Lattice gas on the Cairo pentagonal lattice, with a hard core, V₄, V₅ and ε_B

The infinite Cairo pentagonal lattice has sites (0,0), (4,4) of type A and (1,−3), (−3,−1), (3,1), (−1,3) of type B, repeated with periods (8,0) and (0,8), with metric R² = x² + y². Each site has an occupation n = 0 or 1, and H = Σ V nᵢnⱼ, counting each pair once, with couplings labelled by symmetry class. No two particles may form a pair of class 1, 2 or 3. A particle also costs ε_B on type B.

class | R² | example | pairs per site
1 | 8 | (5,−1) to (3,1), B–B | 1/3
2 | 10 | (0,0) to (3,1), A–B | 4/3
3 | 20 | (3,1) to (−1,3), B–B | 4/3
4 | 26 | (0,0) to (1,5), A–B | 4/3
5 | 32 | (0,0) to (4,4), A–A | 2/3

Bound the least energy per site E₀ at each density θ from 0 to close packing, for (V₄, V₅, ε_B) = (8, 5, 2), (4, 1, 0) and (4, 3, 0).

With spatial averages θ = ⟨n⟩ and P = ⟨nᵢnⱼ⟩, the energy per site is E = (4/3)V₄P₄ + (2/3)V₅P₅ + (2/3)ε_B θ_B. An inequality that holds in every state of a small cluster can be averaged over all the cluster's symmetry images. That makes it a linear constraint on these moments in any configuration, periodic or not. Below, a, b, c, … are the values on a cluster's sites, in order, and brackets give the classes of their pairs. Coexisting domains of two structures attain the chord between their points (θ, E). Kanamori's method proves a chord to be E₀ by writing E minus the chord as a sum of nonnegative terms. Overall θ = (θ_A + 2θ_B)/3.

For (8, 5, 2), E = (4/3)θ_B + (32/3)P₄ + (10/3)P₅. A search of periodic cells suggests these structures, with moments (θ_A, θ_B, P₄, P₅):
I: the empty lattice; (0, 0, 0, 0); θ = 0, E = 0
II: particles only where x ≡ 0 mod 8 (6-site cell); (1/2, 0, 0, 0); θ = 1/6, E = 0
III: particles only where y ≡ 1 mod 6 (18-site cell); (0, 1/3, 0, 0); θ = 2/9, E = 4/9
IV: particles on type A and vacancies on type B; (1, 0, 0, 1); θ = 1/3, E = 10/3

Chord I–II is exact, as E = (4/3)θ_B + (32/3)P₄ + (10/3)P₅ ≥ 0.
On the 5-site cluster a (0,0), b (3,1), c (−1,3), d (4,4), e (1,5) [types ABBAB; ab, ac, bc, bd, be, ce, de excluded; ae, cd in class 4; ad in 5], the integer N = a+b+c+d+e has ⟨N⟩ = 2θ_A + 3θ_B and ⟨N²⟩ = 2θ_A + 3θ_B + 4P₄ + 2P₅, so (N−1)(N−2) ≥ 0 gives L₁ = 1 − 2θ_A − 3θ_B + 2P₄ + P₅ ≥ 0.
Chord II–III is exact, as E − (8θ − 4/3) = (4/3)L₁ + 8P₄ + 2P₅ ≥ 0.
On (0,0), (4,4) [types AA; in class 5], L₂ = ⟨b(1−a)⟩ = θ_A − P₅ ≥ 0.
Chord III–IV is exact, as E − (26θ − 16/3) = (16/3)L₁ + 2L₂ ≥ 0.
On the right triangle a (0,0), b (3,1), c (−1,3) [types ABB; all pairs excluded], only one particle fits, so L₃ = 1 − θ_A − 2θ_B ≥ 0.
Also 1/3 − θ = (1/3)L₃, so IV is close-packed.

So at chemical potential μ the ground state has θ = 1/6 for 0 < μ < 8 and θ = 2/9 for 8 < μ < 26. A linear program at fixed θ also bounds E₀, starting from the range that the one-site moments leave each term alone (Fréchet's inequalities). The table gives its bound at the θ of II, III and IV as larger clusters are admitted, and the worst gap there, relative to |E| = 10/3 of IV.

θ | 1/6 | 2/9 | 1/3 | gap
each term alone (Fréchet) | 0 | 1/9 | 1/3 | 90%
plus L on ≤ 3 sites | 0 | 1/9 | 1/3 | 90%
plus L on ≤ 5 sites | 0 | 4/9 | 10/3 | 0

For (4, 1, 0), E = (16/3)P₄ + (2/3)P₅. The candidates are:
I: θ = 0, E = 0
III: θ = 2/9, E = 0
IV: θ = 1/3, E = 2/3

Chord I–III is exact, as E = (16/3)P₄ + (2/3)P₅ ≥ 0.
Chord III–IV is exact, as E − (6θ − 4/3) = (4/3)L₁ + (2/3)L₂ + (8/3)P₄ ≥ 0.
So θ = 2/9 for 0 < μ < 6. At θ = 1/3 the linear program's bound, with Fréchet's inequalities always kept, drops from 2/3 to 0 without L₁. No other single L matters there.

For (4, 3, 0), E = (16/3)P₄ + 2P₅. The candidates are:
I: θ = 0, E = 0
III: θ = 2/9, E = 0
V: particles only where x − y ≡ 0, 6, 10 mod 16 (12-site cell); (1/2, 1/4, 1/4, 1/4); θ = 1/3, E = 11/6

Chord I–III is exact, as E = (16/3)P₄ + 2P₅ ≥ 0.
On a (0,0), b (3,1), c (−1,3), d (1,5) [types ABBB; ab, ac, bc, bd, cd excluded; ad in 4], N = a+b+c+d has ⟨N⟩ = θ_A + 3θ_B and ⟨N²⟩ = θ_A + 3θ_B + 2P₄, so (N−1)(N−2) ≥ 0 gives L₄ = 1 − θ_A − 3θ_B + P₄ ≥ 0.
On a (−5,1), b (3,1), c (−1,3), d (1,5) [types BBBB; ac, bc, bd, cd excluded; ad in a further class 7, with R² = 52; ab in a further class 9, with R² = 64], N = a+b+c+d has ⟨N⟩ = 4θ_B and ⟨N²⟩ = 4θ_B + 2P₇ + 2P₉, so (N−1)(N−2) ≥ 0 gives 1 − 4θ_B + P₇ + P₉ ≥ 0. On a (1,−3), b (0,0), c (−5,1), d (3,1) [types BABB; ab, ad, bd excluded; bc in 4; ac in 7; cd in 9], N = a+b−c+d has ⟨N⟩ = θ_A + θ_B and ⟨N²⟩ = θ_A + 3θ_B − 2P₄ − 2P₇ − 2P₉, so N(N−1) ≥ 0 gives θ_B − P₄ − P₇ − P₉ ≥ 0. Adding these two cancels P₇ and P₉ and leaves L₅ = 1 − 3θ_B − P₄ ≥ 0.
Chord III–V is exact, as E − ((33/2)θ − 11/3) = 2L₁ + (3/2)L₄ + (1/6)L₅ ≥ 0.
So θ = 2/9 for 0 < μ < 33/2. At θ = 1/3 the linear program's bound drops from 11/6 to 4/3 without L₁, 34/21 without L₄ and 16/9 without L₅. No other single L matters there.

The searches whose results were kept took 0.06 s, with candidate clusters and inequalities already listed.